Boundary terms in a cluster bound for the spinless t–V model on a chain with hexagons and six sites per cell at n = 1/3

Spinless fermions move on an infinite one-dimensional lattice with sites A, B, C, D, E and F in each cell. Each cell's bonds, with the far end's cell offset in brackets, are of three types:
  α: A–E, D–F
  β: B–C
  γ: B–E, B–F, B–A(1), D–B(1)
Coordination numbers are 2 for A, D, E and F, 5 for B, and 1 for C.

  H = Σ_bonds [−t T_ij + V n_i n_j],

with T_ij = c†_i c_j + h.c. and n_i = c†_i c_i. Here t = 1 and V = 1.5. There are n = 1/3 fermions per site, or 2 per cell, and e is the ground-state energy per site.

Take the cluster B0 C0 D0 E0 F0 A1, with sites numbered 1 to 6 in that order. Sites are named by position, so B1 is site B of cell 1. Which equalities between the means of equivalent operators raise its lower bound on e most, starting from equal weights?

Bounds are rounded outwards (lower ones down, upper ones up). Gaps and percentages come from the printed numbers.

Averaging a ground state over the lattice's symmetries keeps its energy and gives equivalent terms equal means. The equivalent sites are A ~ D ~ E ~ F. So if a cluster operator h has the same total coefficient, for each type of term, as one cell of H − μ Σ n_i, then 6e − 2μ = ⟨h⟩, which is at least the lowest level λ of h over all sectors of particle number. Each bound has its own best μ, and a cluster's means refer to a mixture of the lowest states of h with the right density. The cluster has the bonds α 35, β 12, γ 14 15 16. Equal weights give
  h = −2 T_35 − T_12 − (4/3)(T_14 + T_15 + T_16) + 3 n_3 n_5 + 1.5 n_1 n_2 + 2(n_1 n_4 + n_1 n_5 + n_1 n_6) − μ[(n_1 + n_2 + n_3 + n_4 + n_5 + n_6)],
and e ≥ −0.6521 at μ ≈ 0.00. The largest sector has 20 states. Some of the means that should agree are (uncertified)
  T_14 0.593, T_15 0.229, T_16 0.593;
  n_1 n_4 0.005, n_1 n_5 0.132, n_1 n_6 0.005;
  n_3 0.583, n_4 0.228, n_5 0.413, n_6 0.228.

Upper bounds come from trial states. Uncorrelated sites, filled at random, have energy 7/36. A Hartree–Fock state with about equal densities on equivalent sites gives e ≤ −0.4470. A matrix-product state of bond dimension 16 gives e ≤ −0.4572. A gap is the distance from a lower bound to −0.4572, relative to the energy 7/36 + 0.4572 ≈ 0.6516 gained over the uncorrelated sites.

If operators O₁ and O₂ are equivalent in the lattice, a multiple of O₁ − O₂ may be added to h, and the best one forces ⟨O₁⟩ = ⟨O₂⟩. For the five types of operator whose means disagree most, among simple ones on up to three orbitals, imposing just the most violated relation gives
  T_16 − T_15, with mean 0.364: e ≥ −0.6323;
  n_3 − n_4, with mean 0.355: e ≥ −0.6279;
  T_26 − T_25, with mean 0.342: e ≥ −0.6380;
  n_5 T_16 − n_6 T_15, with mean 0.189: e ≥ −0.6156;
  n_5 T_14 − n_4 T_15, with mean 0.189: e ≥ −0.6156.
Each step below makes such trials and keeps the best, reoptimizing all coefficients. An arrow is a translation, and ~ another symmetry.
step | O₁ | O₂ | their sites | ⟨O₁⟩, ⟨O₂⟩ before | both after | lower bound | its rise as a share of the starting gap
1 | n_5 T_16 | n_6 T_15 | F0 B0 A1 ~ A1 B0 F0 | 0.236, 0.047 | 0.189 | −0.6156 | 19%
2 | n_3 | n_4 | D0 ~ E0 | 0.588, 0.204 | 0.511 | −0.5921 | 12%
3 | T_14 | T_16 | B0 E0 ~ B0 A1 | 0.765, 0.182 | 0.467 | −0.5769 | 7.8%
4 | n_5 | n_6 | F0 ~ A1 | 0.491, 0.351 | 0.421 | −0.5686 | 4.3%
5 | T_14 | T_15 | B0 E0 ~ B0 F0 | 0.514, 0.380 | 0.468 | −0.5595 | 4.7%
6 | n_5 | n_3 | F0 ~ D0 | 0.439, 0.379 | 0.408 | −0.5584 | 0.6%
7 | n_1 T_24 | n_1 T_25 | B0 C0 E0 ~ B0 C0 F0 | 0.013, −0.016 | −0.001 | −0.5578 | 0.3%
8 | n_4 T_15 | n_5 T_14 | E0 B0 F0 ~ F0 B0 E0 | 0.183, 0.173 | 0.175 | −0.5576 | 0.1%
9 | T_26 | T_25 | C0 A1 ~ C0 F0 | 0.216, 0.194 | 0.202 | −0.5576 | 0%
10 | T_25 | T_24 | C0 F0 ~ C0 E0 | 0.202, 0.199 | 0.201 | −0.5576 | 0%

Steps 1, 7, 8, 9 and 10 bring in operators that h did not contain. Rounded to three decimals, the final certificate, at μ = −0.465, adds to h
  −0.223(n_5 T_16 − n_6 T_15) + 1.006(n_3 − n_4) − 0.507(T_14 − T_16) + 1.003(n_5 − n_6) + 1.033(T_14 − T_15) + 0.322(n_5 − n_3) + 0.217(n_1 T_24 − n_1 T_25) + 0.227(n_4 T_15 − n_5 T_14) + 0.029(T_26 − T_25) + 0.008(T_25 − T_24).
With 0, 1, 2, … fermions the lowest levels are about 0.00, −2.415, −2.415, −2.415, −1.89, 3.43, 13.29. The proved minimum gives e ≥ [−2.4153 − 0.465 × 2]/6 ≥ −0.5576.

Optimizing the weights of H's terms imposes 7 relations and gives −0.5585. Whole families add to that:
family | more relations | lower bound | share of that gap closed
+ n_k T_ij | 12 | −0.5574 | 1.1%
+ T_ij | 2 | −0.5580 | 0.5%
+ n_i n_j | 2 | −0.5582 | 0.3%
+ the families on up to two orbitals together | 4 | −0.5580 | 0.5%
+ the families on up to three orbitals together | 18 | −0.5574 | 1.1%
The single families' largest mismatches at the optimized weights are n_5 T_26 0.101 against n_6 T_25 0.069; T_26 0.240 against T_25 0.159; n_2 n_5 0.017 against n_2 n_4 0.009.
The family n_k n_i n_j, with two relations, gains next to nothing alone and has no row. The last row took 0.1 s from a warm start, and the ten chosen relations reach 99.8% of its gain over their starting point.

The gap 0.1002 of the best bound splits among the terms of H by the difference of their uncertified means:
term | coefficient per site | mean in the bound | in the best trial state | part of the gap
T_ij on α bonds | −1/3 | 0.778 | 0.730 | 0.016
n_i n_j on α bonds | 0.5 | 0.009 | 0.016 | 0.004
T_ij on β bonds | −1/6 | 0.260 | 0.348 | −0.015
n_i n_j on β bonds | 0.25 | 0.00002 | 0.001 | 0.0002
T_ij on γ bonds | −2/3 | 0.468 | 0.340 | 0.085
n_i n_j on γ bonds | 1 | 0.052 | 0.062 | 0.010

Result: −0.5574 ≤ e ≤ −0.4572, a gap of 15%. The lower bound comes from adding the family n_k T_ij, by a separate certificate that is not shown. The best mean-field energy found, −0.4470, is too high by 0.0102 to 0.1104.